Contact wells on a line

(a) A particle on the line has H = −d²/dx² − Σgᵢδ(x − xᵢ) (ħ²/2m = 1), with g = (2, 1/2, 2) at the points 0, 1, 3. Enclose the lowest energy E₀.
(b) As in (a), with g = (2, 1, 2).
(c) As in (a), with g = (2, 3, 2).

Bounds are rounded outwards (lower ones down, upper ones up). Gaps and percentages come from the rounded numbers as printed.

(a) At fixed values v on the wells, the least ∫(ψ′² + κ²ψ²) is κv·Mv. A stretch of length L adds coth κL to M's diagonal at both ends and −1/sinh κL between them, and a half-line adds 1. So E₀ ≥ −κ² exactly when κM − diag g ≥ 0, and as no off-diagonal entry is positive it is enough that κ(Mv)ᵢ ≥ gᵢvᵢ for one positive v. Rational e^κ makes M rational.

κ = ln 4 gives (coth, 1/sinh) = (17/15, 8/15) for L = 1 and (257/255, 32/255) for L = 2. With v = (1, 1, 1),
  (8/5) ln 4 ≥ 2, as (Mv)₁ = 32/15 − 8/15 = 8/5
  (126/85) ln 4 ≥ 1/2, as (Mv)₂ = −8/15 + 182/85 − 32/255 = 126/85
  (32/17) ln 4 ≥ 2, as (Mv)₃ = −32/255 + 512/255 = 32/17
so E₀ ≥ −ln²4 > −1.922.

κ = ln 3 gives (coth, 1/sinh) = (5/4, 3/4) for L = 1 and (41/40, 9/40) for L = 2. With v = (6, 3, 4),
  (45/4) ln 3 ≥ 12, as (Mv)₁ = 27/2 − 9/4 = 45/4
  (57/40) ln 3 ≥ 3/2, as (Mv)₂ = −9/2 + 273/40 − 9/10 = 57/40
  (297/40) ln 3 ≥ 8, as (Mv)₃ = −27/40 + 81/10 = 297/40
so E₀ ≥ −ln²3 > −1.207.

κ = ln(11/4) gives (coth, 1/sinh) = (137/105, 88/105) for L = 1 and (14897/14385, 3872/14385) for L = 2. Then v = (2, 1, 2) has Mv = (132/35, 362/2877, 54692/14385), and κv·Mv = (264/35 + 362/2877 + 109384/14385) ln(11/4) < 8 + 1/2 + 8 = Σgv². So E₀ ≤ −ln²(11/4) < −1.023.

So −1.207 ≤ E₀ ≤ −1.023, a gap of 16% of |E₀|. Numerically (uncertified) E₀ ≈ −1.1536. On the same scale the lower bounds −1.922 and −1.207 miss it by 67% and 4.6%, and the upper by 11%.

(b) κ = ln 4 gives (coth, 1/sinh) = (17/15, 8/15) for L = 1 and (257/255, 32/255) for L = 2. With v = (1, 1, 1),
  (8/5) ln 4 ≥ 2, as (Mv)₁ = 32/15 − 8/15 = 8/5
  (126/85) ln 4 ≥ 1, as (Mv)₂ = −8/15 + 182/85 − 32/255 = 126/85
  (32/17) ln 4 ≥ 2, as (Mv)₃ = −32/255 + 512/255 = 32/17
so E₀ ≥ −ln²4 > −1.922.

κ = ln(10/3) gives (coth, 1/sinh) = (109/91, 60/91) for L = 1 and (10081/9919, 1800/9919) for L = 2. With v = (3, 2, 2),
  (480/91) ln(10/3) ≥ 6, as (Mv)₁ = 600/91 − 120/91 = 480/91
  (20704/9919) ln(10/3) ≥ 2, as (Mv)₂ = −180/91 + 43924/9919 − 3600/9919 = 20704/9919
  (400/109) ln(10/3) ≥ 4, as (Mv)₃ = −3600/9919 + 40000/9919 = 400/109
so E₀ ≥ −ln²(10/3) > −1.450.

κ = ln 3 gives (coth, 1/sinh) = (5/4, 3/4) for L = 1 and (41/40, 9/40) for L = 2. Then v = (2, 1, 1) has Mv = (15/4, 11/20, 9/5), and κv·Mv = (15/2 + 11/20 + 9/5) ln 3 < 8 + 1 + 2 = Σgv². So E₀ ≤ −ln²3 < −1.206.

So −1.450 ≤ E₀ ≤ −1.206, a gap of 19% of |E₀|. Numerically (uncertified) E₀ ≈ −1.2560. On the same scale the lower bounds −1.922 and −1.450 miss it by 53% and 15%, and the upper by 4.0%.

(c) κ = ln 7 gives (coth, 1/sinh) = (25/24, 7/24) for L = 1 and (1201/1200, 49/1200) for L = 2. With v = (1, 1, 1),
  (7/4) ln 7 ≥ 2, as (Mv)₁ = 49/24 − 7/24 = 7/4
  (171/100) ln 7 ≥ 3, as (Mv)₂ = −7/24 + 817/400 − 49/1200 = 171/100
  (49/25) ln 7 ≥ 2, as (Mv)₃ = −49/1200 + 2401/1200 = 49/25
so E₀ ≥ −ln²7 > −3.787.

κ = ln 5 gives (coth, 1/sinh) = (13/12, 5/12) for L = 1 and (313/312, 25/312) for L = 2. With v = (3, 6, 1),
  (15/4) ln 5 ≥ 6, as (Mv)₁ = 25/4 − 5/2 = 15/4
  (3491/312) ln 5 ≥ 18, as (Mv)₂ = −5/4 + 651/52 − 25/312 = 3491/312
  (475/312) ln 5 ≥ 2, as (Mv)₃ = −25/52 + 625/312 = 475/312
so E₀ ≥ −ln²5 > −2.591.

κ = ln(9/2) gives (coth, 1/sinh) = (85/77, 36/77) for L = 1 and (6577/6545, 648/6545) for L = 2. Then v = (1, 1, 0) has Mv = (18/11, 10742/6545, −648/6545), and κv·Mv = (18/11 + 10742/6545) ln(9/2) < 2 + 3 = Σgv². So E₀ ≤ −ln²(9/2) < −2.262.

So −2.591 ≤ E₀ ≤ −2.262, a gap of 13% of |E₀|. Numerically (uncertified) E₀ ≈ −2.5752. On the same scale the lower bounds −3.787 and −2.591 miss it by 47% and 0.61%, and the upper by 12%.